Replacing the long-range repulsion in an 11-dot piece of the square lattice by a short-range lower bound

The dots, with one orbital each, lie on a square grid:

 1   2   3
     4   5   6   7
         8   9  10
            11

The 13 nearest-neighbour bonds are 1–2–3, 4–5–6–7, 8–9–10, 2–4, 3–5, 5–8, 6–9, 7–10 and 9–11. The Hamiltonian is H = −t Σ hᵢⱼ + U Σ nᵢ↑nᵢ↓ + Σ Vᵢⱼnᵢnⱼ, where hᵢⱼ = Σσ (c†ᵢσ cⱼσ + h.c.) hops along a bond. Here t = 1 and U = 8, so energies are in units of t. The last sum has each pair of dots once. At r spacings apart, Vᵢⱼ is 4/r rounded to 0.01.

E₀ is the lowest energy of this finite extended Hubbard model with three electrons. How much of the repulsion can a short-range model keep, while staying below it as an operator?

Bounds are rounded outwards (lower ones down, upper ones up), and the uniform repulsion W is rounded down. Errors come from the printed numbers.

Up to one-body terms the repulsion is ½Σᵢⱼ Vᵢⱼnᵢnⱼ, with Vᵢᵢ = U. Some of its rows are:
dot 1: 8.00, 4.00, 2.00, 2.83, 1.79, 1.26, 0.97, 1.41, 1.11, 0.89, 0.94
dot 2: 4.00, 8.00, 4.00, 4.00, 2.83, 1.79, 1.26, 1.79, 1.41, 1.11, 1.11
dot 3: 2.00, 4.00, 8.00, 2.83, 4.00, 2.83, 1.79, 2.00, 1.79, 1.41, 1.26
dot 4: 2.83, 4.00, 2.83, 8.00, 4.00, 2.00, 1.33, 2.83, 1.79, 1.26, 1.41
dot 5: 1.79, 2.83, 4.00, 4.00, 8.00, 4.00, 2.00, 4.00, 2.83, 1.79, 1.79
dot 6: 1.26, 1.79, 2.83, 2.00, 4.00, 8.00, 4.00, 2.83, 4.00, 2.83, 2.00

Put xᵢ = nᵢ − ρᵢ, with ρ = (0.44, 0.41, 0.11, 0.12, 0.23, 0.25, 0.35, 0.21, 0.35, 0.34, 0.19) rounded from the density of H's numerical ground state, so that Σxᵢ = 0; all eigenvalues below are on such neutral vectors. If V − W is positive semidefinite on them, dropping ½x·(V − W)x can only lower the energy. This is Onsager's argument, and it leaves the repulsion W and a one-body potential. The simpler model's ground state, tried in the full H, also gives an upper bound. A uniform on-site W can be as large as V's least eigenvalue, 2.353, whose charge pattern is (0.01, 0.13, −0.15, −0.17, 0.50, −0.48, 0.31, −0.29, 0.46, −0.25, −0.06). With W = 2.35, the dropped term's mean in H's numerical ground state is spread over V's eigenvectors as follows.

eigenvalue v | ⟨x²⟩ along it | ½(v − 2.35)⟨x²⟩
2.353 | 0.2720 | 0.0004
2.747 | 0.2662 | 0.053
3.527 | 0.3493 | 0.206
3.818 | 0.2672 | 0.196
4.125 | 0.2372 | 0.211
4.874 | 0.2159 | 0.272
5.465 | 0.1781 | 0.277
7.789 | 0.1444 | 0.393
8.049 | 0.1365 | 0.389
13.403 | 0.0527 | 0.291

A small semidefinite program then chooses, for each of three ranges, a W that is positive semidefinite on neutral vectors and makes that mean nearly least, and V − W ⪰ 0 is checked exactly after rounding. The longest-ranged W is not shown. The table has each entry where some W isn't 0.

dot or pair | V | W on-site | W up to one bond
1 | 8.00 | 5.14 | 6.09
2 | 8.00 | 1.78 | 4.28
3 | 8.00 | 3.40 | 4.65
4 | 8.00 | 4.18 | 3.32
5 | 8.00 | 1.06 | 4.27
6 | 8.00 | 2.16 | 3.54
7 | 8.00 | 2.98 | 5.48
8 | 8.00 | 3.72 | 4.09
9 | 8.00 | 1.67 | 3.94
10 | 8.00 | 3.00 | 4.78
11 | 8.00 | 4.90 | 4.09
1–2 | 4.00 | 0 | 1.44
2–3 | 4.00 | 0 | 1.07
2–4 | 4.00 | 0 | 0.25
3–5 | 4.00 | 0 | 1.13
4–5 | 4.00 | 0 | 0.81
5–6 | 4.00 | 0 | 0.72
5–8 | 4.00 | 0 | 0.93
6–7 | 4.00 | 0 | 0.89
6–9 | 4.00 | 0 | 0.46
7–10 | 4.00 | 0 | 1.48
8–9 | 4.00 | 0 | 0.79
9–10 | 4.00 | 0 | 0.70
9–11 | 4.00 | 0 | 0.71

Each interacting model's energy is certified by Cholesky factorization in every spin sector, in about 0.07 s. The best determinant found gives −0.112, which is 0.365 above the last row's upper bound. Errors are measured from that bound, as shares of this correlation energy.

W | largest eigenvalue of V − W | dropped term's mean in H's state | Σ⟨nᵢ↑nᵢ↓⟩ in the simpler model | E₀ ≥ | E₀ ≤ | lower bound's error
none (Hartree) | 13.40 | 4.779 | 0.21 | −6.405 | 1.357 | 1624%
uniform on-site | 11.05 | 2.288 | 0.09 | −3.240 | 0.273 | 757%
on-site | 10.41 | 1.623 | 0.10 | −2.500 | 0.254 | 554%
up to one bond | 7.33 | 0.725 | 0.04 | −1.314 | −0.311 | 229%
up to two bonds | 2.65 | 0.192 | 0.03 | −0.682 | −0.464 | 56%
all of V | 0.00 | 0.000 | 0.03 | −0.478 | −0.477 | –

Cutting V off in the fluctuations x, while keeping the one-body potential, isn't safe. Taking U alone or U and the bonds' Vᵢⱼ as W leaves least eigenvalues of −5.65 and −4.89 in V − W, and gives energies of about 2.992 and 0.101, both above E₀.